Cutting [5]cycloparaphenylene into fragments: lower bounds in the Hubbard model

The molecule is C₃₀H₂₀, with the SMILES C1=CC2=CC=C1C1=CC=C(C=C1)C1=CC=C(C=C1)C1=CC=C(C=C1)C1=CC=C2C=C1. Its 30 carbons, numbered in that order, have one π orbital each, and the 35 bonds are 1–2–…–12, 13–14–15–16–17–18, 19–20–21–22–23–24, 25–26–27–28–29–30, 1–6, 3–28, 7–12, 10–13, 13–18, 16–19, 19–24, 22–25 and 25–30. The Hamiltonian is H = −t Σ hᵢⱼ + U Σ nᵢ↑nᵢ↓, where hᵢⱼ = Σσ (c†ᵢσ cⱼσ + h.c.) hops along a bond. Here t = 1 and U = 4, so energies are in units of t.

We bound E₀, the lowest energy of this finite lattice model with 30 π electrons, using interacting pieces of at most six atoms.

Bounds are rounded outwards (lower ones down, upper ones up), unless marked “about”. Gaps and percentages come from the printed numbers.

From above, the best determinant found, which breaks spin symmetry with |n↑ − n↓| up to 0.76, gives −16.123 and a matrix-product state of bond dimension 300 gives E₀ ≤ −19.754, with a hopping energy of −33.9. For a lower bound, put xᵢ = nᵢ − 1 and qᵢ = xᵢ²/2. Since Σxᵢ = 0, the on-site terms equal 4Σqᵢ. If H is cut into pieces, E₀ is at least the sum of their lowest eigenvalues, each taken over all electron numbers N and spins S (Anderson's bound).

Start with the hexagons with linking pieces. A linking piece is a bond that those rings miss, with its neighbours if that makes at most six. Each term is shared equally among those of the 10 pieces that contain it. Like pieces share a row.

piece | how many | N, S | energy ≥
−(h₁₂ + h₄₅) − (1/2)(h₁₆ + h₂₃ + h₃₄ + h₅₆) + 2(q₁ + q₂ + q₃ + q₄ + q₅ + q₆) | 5 | 6, 0 | −3.163
−(1/2)(h₁₆ + h₅₆ + h₇₈ + h₇,₁₂) − h₆₇ + 2(q₁ + q₅ + q₆ + q₇ + q₈ + q₁₂) | 5 | 6, 0 | −1.888

So E₀ ≥ −5×3.163 − 5×1.888 = −25.255. The pieces' ground states disagree: ⟨h₁₆⟩ is 0.78 in {1, 5, 6, 7, 8, 12} but 0.85 in {1, 2, 3, 4, 5, 6} (the symmetry-averaged trial state has 1.00), and ⟨q₁⟩ is 0.044 in {1, 5, 6, 7, 8, 12} but 0.156 in {1, 2, 3, 4, 5, 6} (the trial state has 0.112). Moving a little of a term to the piece where it contributes the higher energy raises the sum.

The next table tunes the shares, then adds a free-electron piece that spans the whole graph (its minimum is −Σ|one-electron levels|), and then lets overlapping pieces trade terms Sᵢ·Sⱼ, xᵢxⱼ and longer hops that cancel in the sum.

pieces | how many | atoms in each | equal | tuned | free piece | trades | gap/hopping energy | seconds
bonds | 35 | 2 | −46.24 | −46.16 | −35.10 | −35.10 | 45% | 0.2
stars (an atom and its neighbours) | 30 | 3–4 | −27.65 | −24.06 | −24.06 | −23.96 | 12% | 0.3
connected triples | 50 | 3 | −30.69 | −27.70 | −27.34 | −27.34 | 22% | 0.3
hexagons with linking pieces | 10 | 6 | −25.26 | −22.54 | −22.54 | −22.25 | 7.4% | 3.3
connected sets of four | 80 | 4 | −30.18 | −23.58 | −23.58 | −22.61 | 8.4% | 1.2
bonds with all their neighbours | 35 | 4–6 | −27.10 | −22.94 | −22.94 | −22.01 | 6.7% | 6.1

For the bonds with all their neighbours, the three steps remove 57%, 0% and 13% of the equal shares' gap. Without the free piece, the tuned bonds do worse than simply dropping U, which gives about −41.94.

Here is a whole certificate on the hexagons with linking pieces, with the shares from the column “trades” rounded. One piece is left with no terms. Copies are images under the symmetries of H. A piece's slack is its mean in the symmetry-averaged trial state less its bound.

piece | copies | N, S | energy ≥ | slack
−(h₁₂ + h₄₅) − 0.6(h₁₆ + h₂₃ + h₃₄ + h₅₆) + 3.8(q₁ + q₂ + q₄ + q₅) + 0.8(q₃ + q₆) + 0.1(x₁x₅ + x₂x₄) − 0.1(x₁x₆ + x₂x₃ + x₃x₄ + x₅x₆) − 0.2(S₁·S₅ + S₁·S₆ + S₂·S₃ + S₂·S₄ + S₃·S₄ + S₅·S₆) | 5 | 6, 0 | −2.666 | 0.236
−0.4(h₁₆ + h₅₆ + h₇₈ + h₇,₁₂) − h₆₇ + 0.2(q₁ + q₅ + q₈ + q₁₂) + 3.2(q₆ + q₇) − 0.1(x₁x₅ + x₈x₁₂) + 0.1(x₁x₆ + x₅x₆ + x₇x₈ + x₇x₁₂) + 0.2(S₁·S₅ + S₁·S₆ + S₅·S₆ + S₇·S₈ + S₇·S₁₂ + S₈·S₁₂) | 5 | 6, 0 | −1.799 | 0.278

So E₀ ≥ −5×2.666 − 5×1.799 = −22.325. The slacks of all copies add up to 2.570, which is this certificate's gap up to rounding, and 54% of that lies in the piece on {1, 5, 6, 7, 8, 12} and its images. The best entry in the table of all the cuts gives −22.01 ≤ E₀ ≤ −19.754.